The dipole moment μ_z of XeF⁺ from energy bounds alone

XeF⁺ has a bond of 1.88 Å, with z pointing from Xe to F. Ĥ is the Coulomb Hamiltonian of 10 electrons (24 more are frozen) in 8 orbitals: 3π⁴ 7σ² 4π⁴ of Hartree–Fock (RHF) in def2-TZVP (whose core potential replaces a further 28 electrons, not counted in the labels), and the span of their 3 most occupied MP2 natural virtuals. Its rounded integrals define a finite-basis problem, not the continuum one. Energies are in mEh, with totals counted from E(RHF) = −427.278 Eh. The Fock levels are 3π −979, 7σ −945, 4π −774, 8σ −131 and 5π 731. Percentages are uncertified weights of vectors in excitations i → a of the RHF determinant (only the largest are listed).

ψ is the lowest of 326 ¹A₁ states (in C₂v), and A is the dipole moment μ_z, Σqz over all charges q, about the centre of nuclear charge (in D). Operators are projected on these states. Enclose ⟨A⟩ in ψ from the concavity of the lowest energy of Ĥ + λA, using a sharp floor under the second level and these trial states, found anew at each λ in fixed orbitals: configuration interaction truncated by excitation rank. Bounds are rounded outwards. Widths are taken from the printed bounds; other table entries, intermediate steps and diagnostics use unrounded values.

As exceptions, the worked example's bounds on ⟨A⟩, its δ, each λ* and ratios quoted in the text come from the printed numbers. The Ritz bound U is rounded up, and Temple's L down.

Shell by shell, RHF gives 30.447 (frozen electrons) − 4×6.933 (3π) − 2×4.049 (7σ) + 4×0.799 (4π) ≈ −2.19. A's spectrum lies between A₋ = −35.6 and A₊ = 19.3. With ψ as a trial state, the lowest ¹A₁ level of Ĥ + λ(A + 2.2) obeys E₀(λ) ≤ E₀(0) + λ(⟨A⟩ + 2.2). So ⟨A⟩ is enclosed by a Ritz bound U ≥ E₀(0) and Temple's L = E − σ²/(β − E) ≤ E₀(±λ), where E and σ are a trial state's mean energy and spread. β is the second level (at λ = 0, 59% 3π 4π → 8σ²) rounded down, and is proved by an untimed Cholesky factorization after lifting the lowest state. λ is in mEh per D.

CISDT (127 functions) has U = −93.5. At λ = 20, L = −106.17 − 105.35²/(448 + 106.17) > −126.3, so ⟨A⟩ ≥ −2.2 + (−126.3 + 93.5)/20 ≈ −3.9. At λ = −20, L = −111.21 − 127.99²/(393 + 111.21) ≈ −143.7, so ⟨A⟩ ≤ −2.2 + (−93.5 + 143.7)/20 ≈ 0.4.
λ | E | σ | β | L | ⟨A⟩
−100 | −500.4 | 104 | −302 | −555.4 | ≤ 2.5
−50 | −196.6 | 120 | 234 | −230.3 | ≤ 0.6
−20 | −111.2 | 128 | 393 | −143.7 | ≤ 0.4
−10 | −98.5 | 126 | 417 | −129.3 | ≤ 1.4
−5 | −95.1 | 124 | 427 | −124.5 | ≤ 4.0
0 | −93.6 | 121 | 435 | −121.4 | –
5 | −93.9 | 118 | 442 | −119.9 | ≥ −7.5
10 | −96.2 | 114 | 446 | −120.2 | ≥ −4.9
20 | −106.2 | 105 | 448 | −126.3 | ≥ −3.9
50 | −178.6 | 76.7 | 357 | −189.7 | ≥ −4.2
100 | −426.4 | 90.2 | 39 | −443.9 | ≥ −5.8

Summed over excited states, the uncertified curvature −E₀″(0) is χ = 2×3.79²/597 (86% 7σ → 8σ) + 2×3.59²/1237 (81% 4π → 5π) + 2×1.44²/1583 (65% 3π → 5π) + … ≈ 0.0746. If the uncertainty δ = U − L(0) = 27.9 and χ stayed constant, ±λ would give a width of 2δ/λ + χλ, which is least, 4.1, at λ* = √(55.8/0.0746) ≈ 27. Of the actual 4.3, rounding aside, about 56% comes from the errors of L, 36% from curvature and the rest from the error of U.

For each trial space, trying round λ in a range set by λ*, the excitation gap and A's spread, and with the width in units of 0.140, the distance from RHF's −2.188 to the uncertified true −2.048:
trial | dimension | ms each | δ | λ* | best λ tried | lower | upper | width
RHF | 1 | <0.1 | 560 | 120 | ±50 | −23 | A₊ | 300
CISD | 43 | 0.3 | 39 | 32 | ±20 | −5.4 | 0.8 | 44
CISDT | 127 | 0.6 | 28 | 27 | ±20 | −3.9 | 0.4 | 31
CISDTQ | 249 | 2 | 1.6 | 6.5 | ±5 | −2.6 | −1.5 | 7.9
CISDTQ5 | 308 | 4 | 0.14 | 1.9 | ±2 | −2.19 | −1.89 | 2.1

From CISDT to CISDTQ5, δ shrinks 200-fold and the width 14-fold. ⟨A⟩ is negative, as CISDTQ is the first to prove. Of the uncertified shift, 0.140, changes of occupation (chiefly 3π −0.027, 7σ −0.054, 4π −0.009, 8σ +0.056 and 5π +0.034) supply 0.112. The other 0.028 is off-diagonal, A_pq times the density matrix, with its largest terms from 3π–4π (4×2.34×0.00631 ≈ 0.059), 4π–5π (4×1.86×(−0.00375) ≈ −0.028) and 7σ–8σ (2×3.90×(−0.00182) ≈ −0.014).

Varying Xe–F, with new orbitals but λ kept near its best value above, CISDTQ5 gives:
Xe–F | RHF value | β − U | δ | λ | lower | upper
1.60 Å | −1.31 | 772 | 0.052 | ±2 | −1.30 | −1.14
1.88 Å | −2.19 | 532 | 0.14 | ±2 | −2.19 | −1.89
2.20 Å | −2.18 | 248 | 0.55 | ±5 | −2.49 | −1.73
2.50 Å | −1.51 | 116 | 1.9 | ±5 | −2.6 | −1.2
3.00 Å | 0.22 | 41 | 9.6 | ±10 | −3.2 | −0.9